Is the CCSD density matrix that of any state? Carbonyl sulfide (OCS) with C–O at 2.3 Å, (6e, 6o)

The model geometry is linear, with these bond lengths in Å: C–O 1.16; C–S 1.56. From there C–O is set to 2.3 Å, the pieces moving rigidly. H is the Coulomb Hamiltonian of 6 electrons in the 6 natural orbitals of a ¹A₁ CASSCF/cc-pVDZ solution, with 12 inner orbitals (8 a₁, 2 b₁, 2 b₂) kept full. This finite model is defined by its integrals in double precision, and its lower bounds say nothing about the continuum.

Orbitals (C2v labels; main atomic weights):
1 (a₁): σ on C; C 2s 56%, C 2p 36%
2 (b₁), 3 (b₂): O 2pπ
4 (a₁): O 2pσ
5 (b₁), 6 (b₂): π*(C–S); C 2p 68%, S 3p 22%

The determinant Φ with occupations |222000⟩ lies at −510.0069 hartree. E is H's lowest singlet eigenvalue, in millihartree (mEh) from there, and −E will be called the correlation energy. Which positivity conditions do the CCSD moments break, and does that take the CCSD energy below E?

Energy bounds are rounded outwards (lower ones down, upper ones up), and the Hartree–Fock, MP2, CCSD and CCSD(T) energies towards E. The bounds' gaps, and the percentages that follow, come from the printed numbers.

⟨H⟩ is linear in the one- and two-electron density matrices (the moments), so its minimum under conditions that every state obeys is a lower bound, here certified in interval arithmetic. The minimizing moments are called the optimum. With annihilators a, occupations n = a†a and their total N, ⟨B†B⟩ ≥ 0 for any linear combination B of monomials aa (D), a†a† (Q) or a†a (G). For aaa (T1) or a†aa (T2), the three-electron terms cancel in ⟨B†B + BB†⟩ ≥ 0. The moments are spin-invariant, and obey the sum rules ⟨X(N − 6)⟩ = ⟨XS_z⟩ = 0 for X = 1 or a†a.

Full CI (55 ¹A₁ functions) gives a state Ψ with the leading weights |222000⟩ 0.797, |220200⟩ 0.078, |202200⟩ 0.078, |022020⟩ 0.010, |022002⟩ 0.010, |112110⟩ 0.0099. Ψ proves E ≤ −55.042 and is numerically exact, so a lower bound's gap to that is its own slack. MP2, CCSD (iterated from the CISD amplitudes) and CCSD(T) are floating-point values for the same H, on the restricted Hartree–Fock solution that Φ relaxes to. Its HOMO–LUMO gap is 0.62 hartree. In mEh from Φ, it lies at −1.783, MP2 at −18.575, CCSD at −54.676 and CCSD(T) at −54.860.

The CCSD moments are symmetrized matrix elements between its left (Λ) and right states. They obey the sum rules and give its energy, but since the two states differ, squares need not be positive. Like the optima, they are uncertified. In this selection, n with no arrow counts both spins, and S is an orbital's spin.
rounded mean of | Ψ | CCSD | DQG+T1+T2 | DQG
n₁ | 1.929 | 1.928 | 1.926 | 1.913
n₂, n₃ | 1.828 | 1.833 | 1.826 | 1.811
n₄ | 0.345 | 0.336 | 0.350 | 0.374
n₅, n₆ | 0.035 | 0.036 | 0.036 | 0.045
a†₄↑a†₄↓a₂↓a₂↑ | −0.257 | −0.253 | −0.256 | −0.238
a†₅↑a†₅↓a₁↓a₁↑ | −0.108 | −0.107 | −0.108 | −0.120
a†₃↑a†₃↓a₂↓a₂↑ | 0.081 | 0.078 | 0.081 | 0.072
S₁·S₄ | −0.014 | −0.015 | −0.015 | −0.020
S₂·S₅ | −0.007 | −0.008 | −0.007 | −0.011

An eigenvalue is the least value of a condition's mean square over B with coefficients of norm 1. For the CCSD moments:
condition | eigenvalue | its operator B
D | −0.00038 | 0.70 a₅↓a₅↑ + 0.70 a₆↓a₆↑ + 0.16 a₁↓a₁↑ + …
Q | −0.00045 | 0.63 a†₂↑a†₂↓ + 0.63 a†₃↑a†₃↓ + 0.38 a†₄↑a†₄↓ − 0.25 a†₁↑a†₁↓ + …
G | −0.00078 | 0.49 a†₂↑a₅↑ + 0.49 a†₂↓a₅↓ − 0.49 a†₃↑a₆↑ − 0.49 a†₃↓a₆↓ − 0.11 a†₄↑a₁↑ + …
T1 | −0.00009 | 0.98 a₆↑a₁↓a₁↑ + 0.11 a₆↑a₅↓a₅↑ + …
T2 | −0.0012 | 0.78 n₄↓a₄↑ + 0.24 a†₄↓a₂↓a₂↑ + 0.24 a†₄↓a₃↓a₃↑ + 0.20 n₅↓a₄↑ + 0.20 n₆↓a₄↑ + …

CCSD violates D, for example on orbitals 1 [σ on C] and 5 [π*(C–S)]. Take B₁ = a₁↓a₁↑ and B₂ = a₅↓a₅↑.
rounded mean of | Ψ | CCSD
B₁†B₁ = n₁↑n₁↓ | 0.95440 | 0.95216
B₂†B₂ = n₅↑n₅↓ | 0.01256 | 0.01197
B₁†B₂ = a†₁↑a†₁↓a₅↓a₅↑ | −0.10792 | −0.10748
In the last column the cross term's size exceeds the Cauchy–Schwarz limit √(0.95216×0.01197) = 0.10676. For B = B₁ + 9B₂, ⟨B†B⟩ = 0.95216 + 81×0.01197 − 18×0.10748 = −0.01291, against 0.02920 in Ψ.

CCSD violates Q, for example on orbitals 2 [O 2pπ] and 4 [O 2pσ]. Take B₁ = a†₄↑a†₄↓ and B₂ = a†₂↑a†₂↓.
rounded mean of | Ψ | CCSD
B₁†B₁ = (1−n₄↑)(1−n₄↓) = 1 − n₄↑ − n₄↓ + n₄↑n₄↓ | 0.81730 | 0.82048
B₂†B₂ = (1−n₂↑)(1−n₂↓) = 1 − n₂↑ − n₂↓ + n₂↑n₂↓ | 0.08112 | 0.07781
B₁†B₂ = a₄↓a₄↑a†₂↑a†₂↓ = a†₂↑a†₂↓a₄↓a₄↑ | −0.25671 | −0.25294
In the last column the cross term's size exceeds the Cauchy–Schwarz limit √(0.82048×0.07781) = 0.25267. For B = 3B₁ + 10B₂, ⟨B†B⟩ = 9×0.82048 + 100×0.07781 − 60×0.25294 = −0.01108, against 0.06510 in Ψ.

CCSD violates G, for example on orbitals 1 [σ on C], 2 [O 2pπ], 4 [O 2pσ] and 5 [π*(C–S)]. Take B₁ = a†₅↑a₁↓, B₂ = a†₂↑a₄↓ and B₃ = a†₁↑a₅↓.
rounded mean of | Ψ | CCSD
B₁†B₁ = n₁↓(1−n₅↑) = n₁↓ − n₁↓n₅↑ | 0.96256 | 0.96169
B₂†B₂ = (1−n₂↑)n₄↓ = n₄↓ − n₂↑n₄↓ | 0.08419 | 0.08153
B₃†B₃ = (1−n₁↑)n₅↓ = n₅↓ − n₁↑n₅↓ | 0.01559 | 0.01569
B₁†B₂ = a†₁↓a₅↑a†₂↑a₄↓ = −a†₁↓a†₂↑a₅↑a₄↓ | −0.05231 | −0.05628
B₁†B₃ = a†₁↓a₅↑a†₁↑a₅↓ = −a†₁↑a†₁↓a₅↓a₅↑ | 0.10792 | 0.10748
B₂†B₃ = a†₄↓a₂↑a†₁↑a₅↓ = −a†₁↑a†₄↓a₅↓a₂↑ | −0.02147 | −0.02380
For B = B₁ − 2B₂ − 10B₃, the last column gives ⟨B†B⟩ = 0.96169 + 4×0.08153 + 100×0.01569 + 4×0.05628 − 20×0.10748 − 40×0.02380 = −0.01967, against 0.05036 in Ψ.

CCSD violates T1, for example on orbitals 1 [σ on C], 2 [O 2pπ] and 5, 6 [π*(C–S)]. Take B₁ = a₆↓a₆↑a₅↑, B₂ = a₅↑a₂↓a₂↑ and B₃ = a₅↑a₁↓a₁↑ (braces are anticommutators).
rounded mean of | Ψ | CCSD
{B₁†, B₁} = n₅↑n₆↑n₆↓ + (1−n₅↑)(1−n₆↑)(1−n₆↓) = 1 − n₅↑ − n₆↑ − n₆↓ + n₅↑n₆↑ + n₅↑n₆↓ + n₆↑n₆↓ | 0.959605 | 0.958298
{B₂†, B₂} = n₂↑n₂↓n₅↑ + (1−n₂↑)(1−n₂↓)(1−n₅↑) | 0.091064 | 0.089734
{B₃†, B₃} = n₁↑n₁↓n₅↑ + (1−n₁↑)(1−n₁↓)(1−n₅↑) | 0.012920 | 0.012506
{B₁†, B₂} = [n₅↑ + (1−n₅↑)]a†₆↑a†₆↓a₂↓a₂↑ = a†₆↑a†₆↓a₂↓a₂↑ | 0.001955 | −0.000461
{B₁†, B₃} = [n₅↑ + (1−n₅↑)]a†₆↑a†₆↓a₁↓a₁↑ = a†₆↑a†₆↓a₁↓a₁↑ | −0.107920 | −0.107476
{B₂†, B₃} = [n₅↑ + (1−n₅↑)]a†₂↑a†₂↓a₁↓a₁↑ = a†₂↑a†₂↓a₁↓a₁↑ | 0.006330 | 0.006566
For B = 3B₁ − 2B₂ + 27B₃, the last column gives ⟨B†B + BB†⟩ = 9×0.958298 + 4×0.089734 + 729×0.012506 + 12×0.000461 − 162×0.107476 − 108×0.006566 = −0.014216, against 0.229241 in Ψ.

The lower bounds L are:
conditions | L | gap over −E | seconds
DQ | −1394.530 | 2434% | 0.04
DQG | −61.746 | 12% | 0.06
DQG+T1 | −58.979 | 7.2% | 0.1
DQG+T1+T2 | −55.390 | 0.63% | 0.4
Each comes with an identity ⟨H⟩ − L = a sum of squares, which holds for any moments that obey the sum rules. Split by condition, the certificates found give, in mEh:
certificate | moments | D | Q | G | T1 | T2 | rounding | ⟨H⟩ − L
DQ | Ψ | 727.653 | 611.833 | – | – | – | 0.002 | 1339.488
DQ | CCSD | 728.005 | 611.849 | – | – | – | 0.000 | 1339.854
DQG | Ψ | 0.788 | 3.174 | 2.741 | – | – | 0.001 | 6.704
DQG | CCSD | 0.946 | 3.097 | 3.026 | – | – | 0.001 | 7.070
DQG+T1 | Ψ | 0.407 | 0.037 | 1.175 | 2.316 | – | 0.002 | 3.937
DQG+T1 | CCSD | 0.567 | 0.118 | 1.445 | 2.173 | – | 0.000 | 4.303
DQG+T1+T2 | Ψ | 0.019 | 0.025 | 0.027 | 0.031 | 0.245 | 0.001 | 0.348
DQG+T1+T2 | CCSD | 0.124 | 0.089 | 0.037 | 0.005 | 0.459 | 0.000 | 0.714

CCSD is at least 0.366 mEh above E (about 0.66% of −E), although no state has its moments. CCSD(T) is at least 0.182 mEh above E (about 0.33% of −E). MP2 is at least 36.467 mEh above E (about 66% of −E).